Testing a local energy checked on a grid for a Morse-like well

(a) A particle on the line has H = −d²/dx² + V with V = 4e^(−4x) + (1/2)e^(−3x) − 16e^(−2x) (ħ²/2m = 1). E₀ is its lowest energy. Put y = e^(−x) > 0, so that y′ = −y and V = 4y⁴ + y³/2 − 16y². Let C be the least value of Hξ/ξ at y = 1/2, 1 and 2, where ξ > 0 has −ξ′/ξ = 5/3 − 5y²/3. Prove or refute the claim E₀ ≥ C.
(b) As in (a), with V = 4e^(−4x) + e^(−3x) − 16e^(−2x) (which becomes 4y⁴ + y³ − 16y²) and −ξ′/ξ = 5/2 − 2y².
(c) As in (a), with V = 4e^(−4x) + 2e^(−3x) − 16e^(−2x) (which becomes 4y⁴ + 2y³ − 16y²) and −ξ′/ξ = 2 − 2y².

Bounds are rounded outwards (lower ones down, upper ones up), and in the proof C is rounded towards E₀. Gaps and percentages come from the rounded numbers as printed.

(a) The local energy is 4y⁴ + y³/2 − 16y² + 10y²/3 − (25y⁴/9 − 50y²/9 + 25/9) = 11y⁴/9 + y³/2 − 64y²/9 − 25/9, with the values
  y = 1/2: 11/144 + 1/16 − 16/9 − 25/9 = −53/12
  y = 1: 11/9 + 1/2 − 64/9 − 25/9 = −49/6
  y = 2: 176/9 + 4 − 256/9 − 25/9 = −23/3
so C = −49/6 < −8.166. But at y = 3/2 it is 99/16 + 27/16 − 16 − 25/9 = −785/72, which is lower, so Barta's inequality with ξ does not give C.

For real W(x), integrating ‖ψ′ + Wψ‖² by parts gives H = A†A + U, with A = d/dx + W and U = V + W′ − W². As A†A ≥ 0, E₀ ≥ inf U, and a number lies under U if the difference can be written with no negative term. With W = by² + a, U = (4 − b²)y⁴ + y³/2 − (2ab + 2b + 16)y² − a², and inf U is largest near a = 2.78 and b = −2.00. For W = 14/5 − 2y²,
  W′ = 4y² and W² = 4y⁴ − 56y²/5 + 196/25
  U = y³/2 − 4y²/5 − 196/25
  U + 163/20 = y³/2 − 4y²/5 + 31/100 = (1/2)y(y − 11/10)² + (3/10)(y − 121/120)² + 239/48000 ≥ 0
so E₀ ≥ −163/20 = −8.15. That exceeds C, so the claim is true here.

Upper bound. The mean energy of any trial state is at least E₀. Take ψ = φ = y^(11/2) e^(−5y), so that ψ′/φ = 5y − 11/2. Averaging over the normalized φ², ⟨yⁿ⁺¹⟩/⟨yⁿ⟩ = (n + 11)/10, so ⟨y⟩ = 11/10, ⟨y²⟩ = 33/25, ⟨y³⟩ = 429/250 and ⟨y⁴⟩ = 3003/1250. Then
  kinetic = ⟨25y² − 55y + 121/4⟩ = 33 − 121/2 + 121/4 = 11/4
  potential = ⟨4y⁴ + y³/2 − 16y²⟩ = 6006/625 + 429/500 − 528/25 = −26631/2500
and E₀ ≤ 11/4 − 26631/2500 = −4939/625 < −7.902.

So −8.150 ≤ E₀ ≤ −7.902, a gap of 3.7% of the zero-point energy (6.63). Numerically (uncertified) E₀ ≈ −8.0281. On the same scale the lower bound misses it by 1.8%, and the upper by 1.9%. C ≈ −8.1667 lies below the numerical E₀ by 2.1% of that scale.

(b) The local energy is 4y⁴ + y³ − 16y² + 4y² − (4y⁴ − 10y² + 25/4) = y³ − 2y² − 25/4, with the values
  y = 1/2: 1/8 − 1/2 − 25/4 = −53/8
  y = 1: 1 − 2 − 25/4 = −29/4
  y = 2: 8 − 8 − 25/4 = −25/4
so C = −29/4 = −7.25. But at y = 3/2 it is 27/8 − 9/2 − 25/4 = −59/8, which is lower, so Barta's inequality with ξ does not give C.

With W = ky² + by + a, U = (4 − k²)y⁴ + (1 − 2bk)y³ − (2ak + b² + 2k + 16)y² − (2ab + b)y − a², and inf U is largest near a = 2.69, b = −0.122 and k = −2.00. For W = −2y² − 7y/64 + 43/16,
  W′ = 4y² + 7y/64 and W² = 4y⁴ + 7y³/16 − 43983y²/4096 − 301y/512 + 1849/256
  U = 9y³/16 − 5169y²/4096 + 357y/512 − 1849/256
  U + 181/25 = (9/16)y(y − 9/8)² + (15/4096)(y − 2)² + 69/25600 ≥ 0
so E₀ ≥ −181/25 = −7.24. That exceeds C, so the claim is true here.

Upper bound. Take ψ = φ = y^(11/2) e^(−5y), so that ψ′/φ = 5y − 11/2. Averaging over the normalized φ², ⟨yⁿ⁺¹⟩/⟨yⁿ⟩ = (n + 11)/10, so ⟨y⟩ = 11/10, ⟨y²⟩ = 33/25, ⟨y³⟩ = 429/250 and ⟨y⁴⟩ = 3003/1250. Then
  kinetic = ⟨25y² − 55y + 121/4⟩ = 33 − 121/2 + 121/4 = 11/4
  potential = ⟨4y⁴ + y³ − 16y²⟩ = 6006/625 + 429/250 − 528/25 = −12243/1250
and E₀ ≤ 11/4 − 12243/1250 = −17611/2500 < −7.044.

A more flexible state does better. Take ψ = (1 − y/3)φ with φ = y⁵ e^(−4y), so that ψ′/φ = −4y²/3 + 6y − 5. Averaging over the normalized φ², ⟨yⁿ⁺¹⟩/⟨yⁿ⟩ = (n + 10)/8, so ⟨y⟩ = 5/4, ⟨y²⟩ = 55/32, ⟨y³⟩ = 165/64, ⟨y⁴⟩ = 2145/512, ⟨y⁵⟩ = 15015/2048 and ⟨y⁶⟩ = 225225/16384. Then
  norm = ⟨y²/9 − 2y/3 + 1⟩ = 55/288 − 5/6 + 1 = 103/288
  kinetic = ⟨16y⁴/9 − 16y³ + 148y²/3 − 60y + 25⟩ = 715/96 − 165/4 + 2035/24 − 75 + 25 = 95/96
  potential = ⟨4y⁶/9 − 23y⁵/9 + 14y⁴/9 + 35y³/3 − 16y²⟩ = 25025/4096 − 115115/6144 + 5005/768 + 1925/64 − 55/2 = −14465/4096
and E₀ ≤ (95/96 − 14465/4096)/(103/288) < −7.107.

So −7.240 ≤ E₀ ≤ −7.107, a gap of 2.1% of the zero-point energy (6.27). Numerically (uncertified) E₀ ≈ −7.1609. On the same scale the lower bound misses it by 1.3%, and the upper bounds −7.044 and −7.107 by 1.9% and 0.86%. C = −7.25 lies below the numerical E₀ by 1.4% of that scale.

(c) The local energy is 4y⁴ + 2y³ − 16y² + 4y² − (4y⁴ − 8y² + 4) = 2y³ − 4y² − 4, with the values
  y = 1/2: 1/4 − 1 − 4 = −19/4
  y = 1: 2 − 4 − 4 = −6
  y = 2: 16 − 16 − 4 = −4
so C = −6. But at y = 3/2 it is 27/4 − 9 − 4 = −25/4, which is lower, so Barta's inequality with ξ does not give C.

With W = ky² + by + a, U = (4 − k²)y⁴ + (2 − 2bk)y³ − (2ak + b² + 2k + 16)y² − (2ab + b)y − a², and inf U is largest near a = 2.41, b = −0.238 and k = −2.00. For W = −2y² − y/5 + 12/5,
  W′ = 4y² + y/5 and W² = 4y⁴ + 4y³/5 − 239y²/25 − 24y/25 + 144/25
  U = 6y³/5 − 61y²/25 + 29y/25 − 144/25
  U + 47/8 = 6y³/5 − 61y²/25 + 29y/25 + 23/200 = (6/5)y(y − 11/10)² + (1/5)(y − 73/100)² + 421/50000 ≥ 0
so E₀ ≥ −47/8 = −5.875. That exceeds C, so the claim is true here.

Upper bound. Take ψ = φ = y⁵ e^(−5y), so that ψ′/φ = 5y − 5. Averaging over the normalized φ², ⟨yⁿ⁺¹⟩/⟨yⁿ⟩ = (n + 10)/10, so ⟨y⟩ = 1, ⟨y²⟩ = 11/10, ⟨y³⟩ = 33/25 and ⟨y⁴⟩ = 429/250. Then
  kinetic = ⟨25y² − 50y + 25⟩ = 55/2 − 50 + 25 = 5/2
  potential = ⟨4y⁴ + 2y³ − 16y²⟩ = 858/125 + 66/25 − 88/5 = −1012/125
and E₀ ≤ 5/2 − 1012/125 = −1399/250 = −5.596.

A more flexible state does better. Take ψ = (1 − y/3)φ with φ = y^(9/2) e^(−4y), so that ψ′/φ = −4y²/3 + 35y/6 − 9/2. Averaging over the normalized φ², ⟨yⁿ⁺¹⟩/⟨yⁿ⟩ = (n + 9)/8, so ⟨y⟩ = 9/8, ⟨y²⟩ = 45/32, ⟨y³⟩ = 495/256, ⟨y⁴⟩ = 1485/512, ⟨y⁵⟩ = 19305/4096 and ⟨y⁶⟩ = 135135/16384. Then
  norm = ⟨y²/9 − 2y/3 + 1⟩ = 5/32 − 3/4 + 1 = 13/32
  kinetic = ⟨16y⁴/9 − 140y³/9 + 1657y²/36 − 105y/2 + 81/4⟩ = 165/32 − 1925/64 + 8285/128 − 945/16 + 81/4 = 127/128
  potential = ⟨4y⁶/9 − 22y⁵/9 + 8y⁴/9 + 38y³/3 − 16y²⟩ = 15015/4096 − 23595/2048 + 165/64 + 3135/128 − 45/2 = −13455/4096
and E₀ ≤ (127/128 − 13455/4096)/(13/32) = −9391/1664 < −5.643.

So −5.875 ≤ E₀ ≤ −5.643, a gap of 4.1% of the zero-point energy (5.63). Numerically (uncertified) E₀ ≈ −5.6973. On the same scale the lower bound misses it by 3.2%, and the upper bounds −5.596 and −5.643 by 1.8% and 0.96%. C = −6 lies below the numerical E₀ by 5.4% of that scale.